Slowest relaxation of a stirred mixture of 5 species

N particles react by
A + C ⇌ A + E, k = 1 forward, 1 back
A + D ⇌ A + E, k = 1 forward, 2 back
B + C ⇌ B + D, k = 2 forward, 1 back
B + C ⇌ B + E, k = 1 forward, 1 back
2C ⇌ C + E, k = 1 forward, 1 back
C + D ⇌ D + E, k = 1 forward, 1 back
C + D ⇌ 2E, k = 1 forward, 2 back
at rates k·nn′/N, or k·n(n − 1)/N for like reactants. Bound the master equation's least nonzero decay rate Δ, over all compositions, as N → ∞.

All bounds are rounded outwards (lower ones down, upper ones up). The percentage width comes from the printed bounds.

Write dp/dt = −Hp/N. Detailed balance holds at A:B:C:D:E = 1:1:1:2:1, so H is similar to a sum of positive terms hᵢⱼ, one for each pair of particles. It conserves n(B) and n(C) + n(D) + n(E). Two particles: H = [[1,0,−1], [0,1,−2], [−1,−1,3]] on AC,AD,AE; H = [[3,−1,−1], [−2,1,0], [−1,0,1]] on BC,BD,BE; H = [[2,−1], [−2,1]] on CC,CE; H = [[2,−1,−4], [−1,1,0], [−1,0,4]] on CD,DE,EE; and H = 0 on any other pair. So a pair term has norm at most 5.303.

Upper bounds. The fractions obey a′ = 0, b′ = 0, c′ = −ac + ae − 3bc + bd + be − c² − 2cd + ce + de + 2e², d′ = −ad + 2ae + 2bc − bd − cd + 2e², e′ = ac + ad − 3ae + bc − be + c² + 3cd − ce − de − 4e². Near an equilibrium, linear observables are eigenfunctions up to an error of order 1/√N, so each nonzero eigenvalue x of the linearized dynamics is at least Δ. Among the species present, its matrix is minus the Jacobian. For absent species it is instead minus the rate matrix of one such particle in that background, which counts as lost when a reaction leaves two of them. A search for equilibria with low x gave these examples. By composition A:B:C:D:E,
0:0:0:1:0 has [[1,0,0,0,0], [0,1,0,0,0], [0,0,2,0,−1], [0,0,0,0,0], [0,0,−1,0,1]], x(x − 1)²(x² − 3x + 1) = 0, so Δ ≤ (3 − √5)/2 ≤ 0.3820.
0:0:1:2:1 has [[0,0,0,0,0], [0,0,0,0,0], [0,0,5,1,−7], [0,0,2,1,−4], [0,0,−7,−2,11]]/4, x³(4x² − 17x + 3) = 0, so Δ ≤ (17 − √241)/8 ≤ 0.1845.
1:0:6:12:6 has [[0,0,0,0,0], [0,0,0,0,0], [0,0,31,6,−43], [0,0,12,7,−26], [0,0,−43,−13,69]]/25, x³(125x² − 535x + 116) = 0, so Δ ≤ 0.2291.
0:1:6:12:6 has [[0,0,0,0,0], [0,0,0,0,0], [0,0,33,5,−43], [0,0,10,7,−24], [0,0,−43,−12,67]]/25, x³(625x² − 2675x + 724) = 0, so Δ ≤ 0.2904.
6:1:36:72:36 has [[0,0,0,0,0], [0,0,0,0,0], [0,0,189,35,−259], [0,0,70,43,−156], [0,0,−259,−78,415]]/151, x³(22801x² − 97697x + 22708) = 0, so Δ ≤ 0.2467.
1:1:2:4:2 has [[0,0,0,0,0], [0,0,0,0,0], [0,0,14,1,−16], [0,0,2,4,−10], [0,0,−16,−5,26]]/10, x³(25x² − 110x + 54) = 0, so Δ ≤ (11 − √67)/5 ≤ 0.5630.

Lower bounds. H² sums products of pair terms that coincide (≥ 0), share one particle (T) or are disjoint (R ≥ 0). If T + tR ≥ κH for n particles and some fixed t, averaging over the n-subsets of N particles gives T + tR(n − 3)/(N − 3) ≥ κH(N − 2)/(n − 2). For large N the left side is at most H², so Δ ≥ κ/(n − 2). For n = 3, κ is the least generalized eigenvalue away from the zero mode. On the classes of connected states on which H acts, leaving out repeated spectra:
AAC,AAD,AAE: H = [[2,0,−2], [0,2,−4], [−2,−2,6]], T = [[4,2,−8], [4,6,−16], [−8,−8,24]], (κ − 1)(κ − 4) = 0, κ = 1
ABC,ABD,ABE: H = [[4,−1,−2], [−2,2,−2], [−2,−1,4]], T = [[8,−1,−6], [−2,2,−2], [−6,−1,8]], (κ − 1)(3κ − 7) = 0, κ = 1
ACC,ACD,ACE,ADD,ADE,AEE: H = [[4,0,−2,0,0,0], [0,4,−2,0,−2,−4], [−4,−1,5,0,0,−2], [0,0,0,2,−2,0], [0,−2,0,−2,5,−4], [0,−1,−1,0,−1,10]], T = [[14,1,−11,0,0,4], [4,12,−6,2,−7,−20], [−22,−3,20,0,3,−18], [0,2,0,2,−6,8], [0,−7,6,−6,20,−40], [4,−5,−9,2,−10,66]], 36κ⁵ − 538κ⁴ + 2614κ³ − 4469κ² + 1106κ + 811 = 0, κ = −0.3004
BCC,BCD,BCE,BDD,BDE,BEE: H = [[8,−1,−2,0,0,0], [−4,6,0,−2,−2,−4], [−4,0,5,0,−1,−2], [0,−2,0,2,0,0], [0,−2,−2,0,3,0], [0,−1,−1,0,0,6]], T = [[46,−10,−19,2,4,8], [−40,28,14,−8,−11,−24], [−38,7,20,0,−4,−14], [8,−8,0,2,2,8], [16,−11,−8,2,8,4], [8,−6,−7,2,1,18]], 54κ⁵ − 742κ⁴ + 3130κ³ − 4253κ² − 804κ + 3263 = 0, κ = −0.7422
CCC,CCD,CCE,CDD,CDE,CEE,DDE,DEE,EEE: H = [[6,0,−2,0,0,0,0,0,0], [0,6,0,0,−2,−4,0,0,0], [−6,0,4,0,0,−2,0,0,0], [0,0,0,4,0,0,−2,−4,0], [0,−4,0,0,4,0,0,−2,−12], [0,−2,−2,0,0,6,0,0,0], [0,0,0,−2,0,0,2,0,0], [0,0,0,−2,−1,0,0,6,0], [0,0,0,0,−1,0,0,0,12]], T = [[30,0,−14,0,0,4,0,0,0], [0,28,8,0,−14,−24,0,4,24], [−42,4,20,0,0,−14,0,0,0], [0,0,0,10,4,0,−6,−16,0], [0,−28,0,4,24,12,0,−14,−120], [12,−12,−14,0,3,22,0,0,0], [0,0,0,−6,0,0,4,4,0], [0,4,0,−8,−7,0,2,22,0], [0,4,0,0,−10,0,0,0,96]], 2κ⁸ − 45κ⁷ + 338κ⁶ − 695κ⁵ − 2609κ⁴ + 11770κ³ − 3303κ² − 33182κ + 32748 = 0, κ = −2.619
That proves nothing.
For n = 4, t = 1, κ is the least generalized eigenvalue away from the zero mode. On the worst classes of connected states on which H acts, leaving out repeated spectra:
AACC,AACD,AACE,AADD,AADE,AAEE: H = [[6,0,−3,0,0,0], [0,6,−4,0,−3,−4], [−6,−2,9,0,0,−4], [0,0,0,4,−4,0], [0,−3,0,−4,9,−8], [0,−1,−2,0,−2,16]], T + R = [[40,4,−34,0,0,12], [16,38,−36,8,−26,−24], [−68,−18,84,0,12,−76], [0,8,0,20,−36,32], [0,−26,24,−36,90,−160], [12,−6,−38,8,−40,216]], 129κ⁵ − 4565κ⁴ + 57422κ³ − 312850κ² + 693052κ − 437344 = 0, κ = 1.019
the 10 states connected to ACCC: κ = −0.2562
BBCC,BBCD,BBCE,BBDD,BBDE,BBEE: H = [[14,−2,−3,0,0,0], [−8,10,0,−4,−3,−4], [−6,0,9,0,−2,−4], [0,−4,0,4,0,0], [0,−3,−4,0,5,0], [0,−1,−2,0,0,8]], T + R = [[176,−40,−58,8,12,20], [−160,106,40,−40,−34,−48], [−116,20,84,0,−20,−52], [32,−40,0,20,8,16], [48,−34,−40,8,30,16], [20,−12,−26,4,4,48]], 179κ⁵ − 6125κ⁴ + 74040κ³ − 393986κ² + 883548κ − 566256 = 0, κ = 1.030
the 10 states connected to BCCC: κ = −0.7134
the 14 states connected to CCCC: κ = −2.168
That proves nothing.

Lower bounds on Δ as n grows. Knabe's version uses only the n-particle gap ε and the pair term's norm, and the other columns are κ/(n − 2):
n | largest matrix | gap ε of H ≥ | Knabe (ε − 5.303)/(n − 2) | t = 0 | t = 1 | t = 100 | seconds
3 | 9 | 0.4581 | none | fails (≈ −2.6) | fails (≈ −2.6) | fails (≈ −2.6) | 0.03
4 | 14 | 0.628 | none | fails (≈ −1.4) | fails (≈ −1.1) | fails (≈ −0.41) | 0.04
5 | 20 | 0.7547 | none | fails (≈ −0.97) | fails (≈ −0.66) | fails (≈ −0.12) | 0.05
7 | 35 | 0.9997 | none | fails (≈ −0.56) | fails (≈ −0.33) | 0.0639 | 0.2
10 | 65 | 1.428 | none | fails (≈ −0.32) | fails (≈ −0.15) | 0.156 | 0.4
15 | 135 | 2.305 | none | fails (≈ −0.17) | fails (≈ −0.017) | 0.1790 | 2

So 0.1790 ≤ Δ ≤ 0.1845, a width of 3.0% of the upper bound. A worst state (uncertified) at n = 15, t = 100 has mean composition ≈0:≈0:26:50:24%, against 0:0:25:50:25% for the best equilibrium above.